Magnetization curves of an Ising model on the checkerboard lattice, with J₁, J₂, J₂′ and J₄

The infinite checkerboard lattice consists of the integer points (x, y) with x + y odd, with metric R² = x² + y². Only symmetries that also keep the grid of points with x and y both even count. Each site has a spin σ = ±1, and H = Σ J σᵢσⱼ, counting each pair once, with couplings labelled by symmetry class.

class | R² | example | pairs per site
1 | 2 | (1,0) to (0,1) | 2
2 | 4 | (−1,0) to (1,0) | 1
2′ | 4 | (0,1) to (2,1) | 1
4 | 10 | (3,0) to (0,1) | 4

Bound the least energy per site E₀ at each magnetization M from 0 to 1, for (J₁, J₂, J₂′, J₄) = (10, 2, −3, −2), (8, 1, 4, 1), (20, −9, 2, 3), (3, 2, −2, 1), (3, 1, 2, −1), (5, 4, −1, −1) and (−5, 1, −2, 5).

With spatial averages M = ⟨σ⟩ and C = ⟨σᵢσⱼ⟩, the energy per site is E = 2J₁C₁ + J₂C₂ + J₂′C₂′ + 4J₄C₄. An inequality that holds in every state of a small cluster can be averaged over all the cluster's symmetry images. That makes it a linear constraint on these moments in any configuration, periodic or not. Below, a, b, c, … are the values on a cluster's sites, in order, and brackets give the classes of their pairs. Coexisting domains of two structures attain the chord between their points (M, E). Kanamori's method proves a chord to be E₀ by writing E minus the chord as a sum of nonnegative terms.

For (10, 2, −3, −2), E = 20C₁ + 2C₂ − 3C₂′ − 8C₄. A search of periodic cells suggests these structures, with moments (M, C₁, C₂, C₂′, C₄):
I: σ = −1 only where 3x + y ≡ 1, 3 mod 8 (8-site cell); (0, −1/2, 0, 0, 1/2); E = −14
II: σ = −1 only where y ≡ 0 mod 3 (6-site cell); (1/3, −1/3, 1/3, 1/3, 1/3); E = −29/3
III: σ = −1 only at (3,0), (−2,1), (0,1), (3,2), with periods (4,4), (4,−4) (16-site 2√2×2√2 cell); (1/2, 0, 0, 1/2, 1/2); E = −11/2
IV: σ = +1 everywhere; (1, 1, 1, 1, 1); E = 11

On the triangle a (1,0), b (3,0), c (0,1) [ac in class 1; ab in 2; bc in 4], ⟨(a−b+c)²⟩ = 3 + 2C₁ − 2C₂ − 2C₄ ≥ 1, as the sum is odd, so L₁ = 1 + C₁ − C₂ − C₄ ≥ 0.
On the triangle a (1,0), b (−2,1), c (0,1) [ac in 1; bc in 2′; ab in 4], (a−b+c)² ≥ 1 gives L₂ = 1 + C₁ − C₂′ − C₄ ≥ 0.
On the square a (0,−1), b (−1,0), c (1,0), d (0,1) [ab, ac, bd, cd in 1; ad, bc in 2], ⟨(a+b+c+d−1)²⟩ = 5 − 8M + 8C₁ + 4C₂ ≥ 1, so L₃ = 1 − 2M + 2C₁ + C₂ ≥ 0.
On a (0,−1), b (1,0), c (3,0), d (0,1) [ab, bd in 1; ad, bc in 2; ac, cd in 4], ⟨(a+b−c+d−1)²⟩ = 5 − 4M + 4C₁ − 4C₄ ≥ 1, so L₄ = 1 − M + C₁ − C₄ ≥ 0.
Chord I–II is exact, as E − (13M − 14) = 4L₁ + 3L₂ + 6L₃ + L₄ ≥ 0.
On (1,0), (0,1) [in class 1], L₅ = ⟨(1−a)(1−b)⟩ = 1 − 2M + C₁ ≥ 0.
Chord II–III is exact, as E − (25M − 18) = 3L₂ + 2L₃ + 5L₄ + 8L₅ ≥ 0.
On (−1,0), (1,0) [in class 2], L₆ = ⟨(1−a)(1−b)⟩ = 1 − 2M + C₂ ≥ 0.
Chord III–IV is exact, as E − (33M − 22) = 3L₂ + 5L₄ + 12L₅ + 2L₆ ≥ 0.

So in a field, with energy E − hM, M = 0 for 0 < h < 13, M = 1/3 for 13 < h < 25, M = 1/2 for 25 < h < 33 and M = 1 for h > 33. A linear program at fixed M also bounds E₀, starting from the range that the one-site moment leaves each term alone (Fréchet's inequalities). The table gives its bound at the M of I, II and III as larger clusters are admitted, and the worst gap there, relative to the 14 by which I beats a random arrangement with the same M, which has E = 0.

M | 0 | 1/3 | 1/2 | gap
each term alone (Fréchet) | −33 | −55/3 | −11 | 136%
plus L on ≤ 3 sites | −27 | −43/3 | −8 | 93%
plus L on ≤ 4 sites | −14 | −29/3 | −11/2 | 0

For (8, 1, 4, 1), E = 16C₁ + C₂ + 4C₂′ + 4C₄. The candidates are:
V: σ = −1 only where x ≡ 0 mod 2 (2-site cell); (0, −1, 1, 1, −1); E = −15
VI: σ = −1 only at (1,0), with periods (2,2), (2,−2) (4-site √2×√2 cell); (1/2, 0, 0, 0, 0); E = 0
IV: M = 1, E = 25

On (3,0), (0,1) [in class 4], L₇ = ⟨(1−a)(1−b)⟩ = 1 − 2M + C₄ ≥ 0.
On the square a (1,0), b (0,1), c (2,1), d (1,2) [ab, ac, bd, cd in 1; ad, bc in 2′], ⟨(a+b+c+d−1)²⟩ = 5 − 8M + 8C₁ + 4C₂′ ≥ 1, so L₈ = 1 − 2M + 2C₁ + C₂′ ≥ 0.
Chord V–VI is exact, as E − (30M − 15) = L₃ + 6L₅ + 4L₇ + 4L₈ ≥ 0.
On (0,1), (2,1) [in class 2′], L₉ = ⟨(1−a)(1−b)⟩ = 1 − 2M + C₂′ ≥ 0.
Chord VI–IV is exact, as E − (50M − 25) = 16L₅ + L₆ + 4L₇ + 4L₉ ≥ 0.
So M = 0 for 0 < h < 30, M = 1/2 for 30 < h < 50 and M = 1 for h > 50. At M = 0 the linear program's bound, with Fréchet's inequalities always kept, drops from −15 to −17 without L₃ and −23 without L₈. No other single L matters there.

For (20, −9, 2, 3), E = 40C₁ − 9C₂ + 2C₂′ + 12C₄. The candidates are:
V: M = 0, E = −59
VII: σ = −1 only where y ≡ 0 mod 4 (4-site cell); (1/2, 0, 1, 0, 0); E = −9
IV: M = 1, E = 45

Chord V–VII is exact, as E − (100M − 59) = 9L₁ + 27L₅ + 21L₇ + 2L₈ ≥ 0.
Chord VII–IV is exact, as E − (108M − 63) = 9L₁ + 31L₅ + 21L₇ + 2L₉ ≥ 0.
So M = 0 for 0 < h < 100, M = 1/2 for 100 < h < 108 and M = 1 for h > 108. At M = 0 the linear program's bound drops from −59 to −63 without L₈. No other single L matters there.

For (3, 2, −2, 1), E = 6C₁ + 2C₂ − 2C₂′ + 4C₄. The candidates are:
V: M = 0, E = −10
VIII: σ = −1 only where y ≡ 1 mod 4 (4-site cell); (1/2, 0, 0, 1, 0); E = −2
IV: M = 1, E = 10

Chord V–VIII is exact, as E − (16M − 10) = 2L₂ + 2L₃ + 6L₇ ≥ 0.
Chord VIII–IV is exact, as E − (24M − 14) = 2L₂ + 4L₅ + 2L₆ + 6L₇ ≥ 0.
So M = 0 for 0 < h < 16, M = 1/2 for 16 < h < 24 and M = 1 for h > 24. At M = 0 the linear program's bound drops from −10 to −14 without L₃. No other single L matters there.

For (3, 1, 2, −1), E = 6C₁ + C₂ + 2C₂′ − 4C₄. The candidates are:
I: M = 0, E = −5
IX: σ = −1 only where 3x + y ≡ 1 mod 8 (8-site cell); (1/2, 0, 0, 0, 1/2); E = −2
IV: M = 1, E = 5

On (0,−1), (3,0), (0,1) [ac in 2; ab, bc in 4], (a−b+c)² ≥ 1 gives L₁₀ = 1 + C₂ − 2C₄ ≥ 0.
Chord I–IX is exact, as E − (6M − 5) = 2L₄ + 2L₈ + L₁₀ ≥ 0.
Chord IX–IV is exact, as E − (14M − 9) = 2L₄ + 4L₅ + 2L₉ + L₁₀ ≥ 0.
So M = 0 for 0 < h < 6, M = 1/2 for 6 < h < 14 and M = 1 for h > 14. At M = 0 the linear program's bound drops from −5 to −7 without L₈ and −7 without L₁₀. No other single L matters there.

For (5, 4, −1, −1), E = 10C₁ + 4C₂ − C₂′ − 4C₄. The candidates are:
I: M = 0, E = −7
III: M = 1/2, E = −5/2
IV: M = 1, E = 9

Chord I–III is exact, as E − (9M − 7) = L₂ + (7/2)L₃ + 2L₄ + (1/2)L₁₀ ≥ 0.
Chord III–IV is exact, as E − (23M − 14) = L₂ + 3L₄ + 6L₅ + 4L₆ ≥ 0.
So M = 0 for 0 < h < 9, M = 1/2 for 9 < h < 23 and M = 1 for h > 23. At M = 0 the linear program's bound drops from −7 to −8 without L₂, −11 without L₃ and −8 without L₁₀. No other single L matters there.

For (−5, 1, −2, 5), E = −10C₁ + C₂ − 2C₂′ + 20C₄. The candidates are:
X: σ = −1 only where x − y ≡ 1, 3 mod 8 (8-site cell); (0, 1/2, 0, 0, −1/2); E = −15
XI: σ = −1 only where x − y ≡ 0 mod 3 (6-site cell); (1/3, 1/3, −1/3, −1/3, −1/3); E = −29/3
XII: σ = −1 only at (1,0), (0,1), (2,1), (1,2), with periods (4,4), (4,−4) (16-site 2√2×2√2 cell); (1/2, 1/2, 0, 1/2, 0); E = −6
IV: M = 1, E = 9

On the sites of L₄, ⟨(a−b+c+d−1)²⟩ = 5 − 4M − 4C₁ + 4C₄ ≥ 1, so L₁₁ = 1 − M − C₁ + C₄ ≥ 0.
On a (0,−1), b (−1,0), c (1,0), d (2,1), e (4,1), f (−1,2), g (1,2), k (0,3), add these lines, whose means follow the arrows:
  −(a + b + c + f + g + k) − 2e → −8M
  −(ac + cd + dg + gk) → −4C₁
  bc + fg → 2C₂
  −2de → −2C₂′
  2(af + bk + ce + eg) + ag + bd + ck + df → 12C₄
  ad + dk − (bg + cf) → 0, in a further class 3, with R² = 8
Over 2⁸ states the least sum is −8, so L₁₂ = 4 − 4M − 2C₁ + C₂ − C₂′ + 6C₄ ≥ 0.
On a (0,−1), b (2,−1), c (−1,0), d (1,0), e (3,0), f (−2,1), g (0,1), k (2,1), l (4,1), m (−1,2), o (1,2), p (3,2), r (0,3), s (2,3), add:
  2(g + k) − 3(a + b + c + e + m + p + r + s) − 4(f + l) − 6(d + o) → −40M
  −(ad + bd + cg + ek + gm + kp + or + os) − 4(dg + dk + go + ko) → −24C₁
  4do − 4(fg + kl) → −4C₂′
  4(df + dl + fo + lo) + 2(ae + am + ao + bc + bo + bp + ck + cr + dr + ds + eg + es + gp + km + ms + pr) → 48C₄
Over 2¹⁴ states the least sum is −36, so L₁₃ = 9 − 10M − 6C₁ − C₂′ + 12C₄ ≥ 0.
Chord X–XI is exact, as E − (16M − 15) = 2L₁₁ + L₁₂ + L₁₃ ≥ 0.
On a (−1,−2), b (1,−2), c (−2,−1), d (0,−1), e (2,−1), f (−1,0), g (1,0), k (−2,1), l (0,1), m (2,1), o (−1,2), p (1,2), add:
  −7(a + b + c + e + k + m + o + p) → −56M
  2(ac + be + ko + mp) − 2(df + dg + fl + gl) − 3(ad + bd + cf + eg + fk + gm + lo + lp) → −24C₁
  2(ab + ck + em + op) − 2(dl + fg) → 4C₂
  −(af + bg + cd + de + fo + gp + kl + lm) → −8C₂′
  4(ae + ak + bc + bm + co + ep + kp + mo) + 3(al + bl + cg + do + dp + ef + fm + gk) → 56C₄
Over 2¹² states the least sum is −44, so L₁₄ = 11 − 14M − 6C₁ + C₂ − 2C₂′ + 14C₄ ≥ 0.
Chord XI–XII is exact, as E − (22M − 17) = 2L₇ + 4L₁₁ + L₁₄ ≥ 0.
On the sites of L₂, (a+b−c)² ≥ 1 gives L₁₅ = 1 − C₁ − C₂′ + C₄ ≥ 0.
Chord XII–IV is exact, as E − (30M − 21) = L₆ + 10L₇ + 8L₁₁ + 2L₁₅ ≥ 0.
So M = 0 for 0 < h < 16, M = 1/3 for 16 < h < 22, M = 1/2 for 22 < h < 30 and M = 1 for h > 30. At M = 0 the linear program's bound drops from −15 to −47/3 without L₁₁, −16 without L₁₂ and −17 without L₁₃. No other single L matters there.

The searches whose results were kept took 2 s.